Closed-form bounds for a C₂₂H₁₆ hydrocarbon with four hexagons in the Hubbard model

The molecule is C₂₂H₁₆, with the SMILES C=Cc1ccc2c3ccccc3c3ccccc3c2c1C=C. Its 22 carbons, numbered in that order, have one π orbital each, and the 25 bonds are 1–2–…–22, 3–20, 6–19, 7–12 and 13–18. The Hamiltonian is H = −t Σ hᵢⱼ + U Σ nᵢ↑nᵢ↓, where hᵢⱼ = Σσ (c†ᵢσ cⱼσ + h.c.) hops along a bond. Here t = 1 and U = 1, so energies are in units of t.

We bracket E₀, the lowest energy of this finite lattice model with 22 π electrons, from the bond graph and its spectrum. Working figures are rounded, while bounds come from interval arithmetic.

Bounds are rounded outwards (lower ones down, upper ones up), and working figures to the nearest. Gaps and percentages come from the printed bounds.

The graph is bipartite, with the 11 atoms 1, 3, 5, 7, 9, 11, 13, 15, 17, 19 and 21 on one sublattice and 11 on the other, so by Lieb's theorem the ground state has spin 0. Its adjacency matrix A has no zero eigenvalues, and the eigenvalues are ±x, where y = x² solves y¹¹ − 25y¹⁰ + 264y⁹ − … − 81 = 0. So x = 2.5665, 2.1530, 1.9712, 1.5847, 1.4536, 1.3121, 1.1438, 1, 0.7773, 0.6269 and 0.4905. Dropping the repulsion gives E₀ ≥ −2Σx ≥ −30.160.

Langer and Mattis's bound splits H − 5.5 by spin, into two copies of Tσ + 0.25Σsᵢ(nᵢσ − ½), where Tσ is one spin's hopping and sᵢ = 2nᵢ,−σ − 1 = ±1 is conserved. With s the diagonal matrix of those signs, each is at least −½tr√(A² + 0.0625 − 0.25(As + sA)). Changing sign on one sublattice reverses only the last term, so by concavity it can be dropped:
E₀ ≥ 5.5 − tr√(A² + 0.0625) ≈ 5.5 − 2(2.5786 + 2.1675 + 1.9870 + 1.6043 + 1.4749 + 1.3357 + 1.1708 + 1.0308 + 0.8165 + 0.6749 + 0.5505) = −25.2830, and the certified bound is E₀ ≥ −25.284.

Counting closed walks avoids the eigenvalues. From tr A² = 50, Jensen's inequality gives E₀ ≥ 5.5 − 22√(25/11 + 0.0625) ≥ −28.120. The graph has 25 bonds, 36 two-bond paths, 55 three-bond paths, eight three-armed stars and four 6-cycles, so tr A⁴ = 2×25 + 4×36 = 194 and tr A⁶ = 2×25 + 12×36 + 6×55 + 12×8 + 12×4 = 956. The Gauss rule with these moments of y = x² has nodes at the roots of 442y² − 2833y + 2541, 1.0784 and 5.3311, with weights 15.8214 and 6.1786. It can only overestimate √(y + 0.0625), whose fourth derivative is negative, so E₀ ≥ −25.749, which recovers 84% of the 2.836 that Jensen lost.

From above, the free determinant has double occupancy 1/4 on each atom, so E₀ ≤ 5.5 − 2Σx ≤ −24.659.

The free determinant Φ can also be mixed with Σ(nᵢ↑ − ½)(nᵢ↓ − ½)Φ. Φ's bond orders pᵢⱼ = (sign A)ᵢⱼ run from 0.424 on 2–3 to 0.900 on 1–2. Before rounding, they have Σp⁴ = 4.293 over all pairs and Σp³ = 6.186 over bonds. By Wick's theorem the new state has norm² v = (22 + 2×4.293)/16 = 1.912, and lies (30.159 + 2×6.186)/(4v) = 5.561 above Φ. This two-state mixture has about −24.659 + 2.7805 − √(2.7805² + v), and gives E₀ ≤ −24.983.

With the two-state mixture, −25.284 ≤ E₀ ≤ −24.983, a gap of 1.2% of that state's binding energy from separate atoms. Redoing the closed-form constructions at other U gives:

U | E₀ ≥ | ≤ free determinant | ≤ two-state mixture | gap to the best of these
0.25 | −28.825 | −28.784 | −28.805 | 0.069%
0.5 | −27.569 | −27.409 | −27.493 | 0.28%
2 | −21.510 | −19.159 | −20.299 | 6.0%
3 | −18.570 | −13.659 | −15.872 | 17%
4 | −16.242 | −8.159 | −11.568 | 40%